Barta bounds for the 6fδ level of BLi⁷⁺ at R = 6

An electron in ℝ³ has H = −½Δ − 5/r_A − 3/r_B in atomic units, with A and B fixed 6 apart. With ξ = (r_A+r_B)/6 and η = (r_B−r_A)/6, 6fδ is ρ²e^(2iφ)f(ξ)g(η), in cylindrical ρ and φ, where f has 2 nodes and g has one node. We enclose its energy E without any integral.

Bounds are rounded outwards (lower ones down, upper ones up). Gaps come from the printed bounds.

For E = −(1/18)p², 2r_Ar_B(H−E) acts on fg as the sum of
X = −(ξ²−1)∂² − 6ξ∂ + p²(ξ²−1) − 48ξ and Y = −(1−η²)∂² + 6η∂ + p²(1−η²) − 12η.
X's third eigenvalue α and Y's second β grow with p and cancel at 6fδ, so α + β ≥ 0 at some p proves E ≥ −(1/18)p². Barta's inequality, applied between the nodes, keeps them within the ranges of Xf/f and Yg/g for trial functions with the right numbers of nodes. These ratios have poles unless Xf and Yg vanish at the nodes.

From below, take p = 3.59, t = (ξ−1)/(ξ+1) in [0,1), and f = (ξ+1)^(3.69) e^(−3.59ξ)h(t). Then Xf/f has the term (7.18×6.69 − 48)ξ ≥ 0.0342, and the rest is −37.564 − 20.996t − [t(1−t)²h″ + (3 − 8.98t − 8.38t²)h′]/h. Put h = (t−0.178)(t−0.377)exp(∫v dt) with v ≈ 0.249 + 0.299t, which makes Xf vanish at 0.178 and 0.377. That makes the rest
−13.500 − 4.181t + 6.416t² + 1.159t³ + 0.030t⁴ − 0.090t⁵,
whose turning and end values are −13.500 at t = 0, −14.145 at 0.30 and −10.166 at 1. Adding the ξ term's 0.0342, α ≥ −14.12.
Put g = (η−0.54)exp(∫v dη) with v = ℓ + (η−0.54)(1.33), where ℓ ≈ 2.287 has the least degree that makes Yg vanish at 0.54. Then Yg/g = 12.888 − 12η − 12.888η² − (1−η²)(3.791 + 4.173η + 1.769η²) + 6η(1.569 + 1.33η) − (−5.810 − 4.574η − 2.66η²), the last bracket coming from differentiating the factor (η−0.54). That is
14.907 − 2.187η − 0.226η² + 4.173η³ + 1.769η⁴,
whose turning and end values are 14.464 at η = −1, 15.538 at −0.46, 14.308 at 0.39 and 18.435 at 1. So β ≥ 14.30, α + β ≥ 0.18, and E ≥ −(1/18)(3.59)² ≥ −0.717. Here and below, coefficients are shown rounded, but each step and value uses the exact ones.

From above, take p = 3.53, and f = (ξ+1)^(3.798) e^(−3.53ξ)h(t). Then Xf/f has the term (7.06×6.798 − 48)ξ ≤ −0.00612, and the rest is −38.2079 − 22.0208t − [t(1−t)²h″ + (3 − 8.524t − 8.596t²)h′]/h. Put h = (t−0.1849)(t−0.3853)exp(∫v dt) with v ≈ 0.4105 − 0.1077t, which makes Xf vanish at 0.1849 and 0.3853. That makes the rest
−15.4283 − 0.0268t + 0.4402t² − 0.7442t³ + 0.1116t⁴ − 0.0116t⁵,
whose turning and end values are −15.4283 at t = 0, −15.4287 at 0.03, −15.4135 at 0.39 and −15.6591 at 1. Adding the ξ term's −0.00612, α ≤ −15.419.
Put g = (η−0.513)exp(∫v dη) with v = ℓ + (η−0.513)(0.854), where ℓ ≈ 2.0887 has the least degree that makes Yg vanish at 0.513. Then Yg/g = 12.4609 − 12η − 12.4609η² − (1−η²)(3.5784 + 2.8192η + 0.7293η²) + 6η(1.6506 + 0.854η) − (−6.4350 − 4.1773η − 1.708η²)
= 15.3175 − 0.7384η − 2.7798η² + 2.8192η³ + 0.7293η⁴,
whose turning and end values are 11.1862 at η = −1, 15.3615 at −0.11, 14.5674 at 0.65 and 15.3478 at 1. So β ≤ 15.362, α + β ≤ −0.057, and E ≤ −(1/18)(3.53)² ≤ −0.6922.

At p = 3.59, α's floor −14.12 becomes −17.91 with the node 0.178 at 0.168, −68.42 with the node 0.178 at 0.188, −73.68 with the node 0.377 at 0.367 and −17.54 with the node 0.377 at 0.387. At p = 3.59, β's floor 14.30 becomes 13.43 with the node 0.54 at 0.49, 12.17 with the node 0.54 at 0.59 and 2.17 without the coefficient 1.33. Without (ξ+1)^(3.69), Xf/f would fall like −26.46ξ and give no bound.

Tuning p, the nodes and the polynomials in the two exponents, of the listed degrees in t and η, gives these bounds on E. It starts from a fit to the finite-difference results below. The slack is how far the floors lie under α and β at the true p.
degrees | lower | upper | gap/(−E) | slack under α, β | time
2, 1 | −0.822 | −0.675 | 21% | 0.01, 8 | 0.2 s
2, 2 | −0.710 | −0.693 | 2.4% | 0.01, 0.9 | 0.1 s
3, 3 | −0.69840 | −0.69755 | 0.12% | 0.0001, 0.04 | 90 ms
3, 4 | −0.69817 | −0.69755 | 0.089% | 0.0001, 0.02 | 0.1 s
4, 5 | −0.69799 | −0.69781 | 0.026% | 2×10⁻⁵, 0.004 | 0.1 s
5, 7 | −0.697942 | −0.697931 | 0.0016% | <10⁻⁶, 0.0006 | 0.2 s
6, 9 | −0.69793514 | −0.69793482 | 4.6×10⁻⁵% | <10⁻⁶, 9×10⁻⁶ | 0.2 s

Finite differences, uncertified, give E ≈ −0.697935 and α = −β ≈ −15.04, with f vanishing at t ≈ 0.183 and 0.383 and g vanishing at η ≈ 0.519.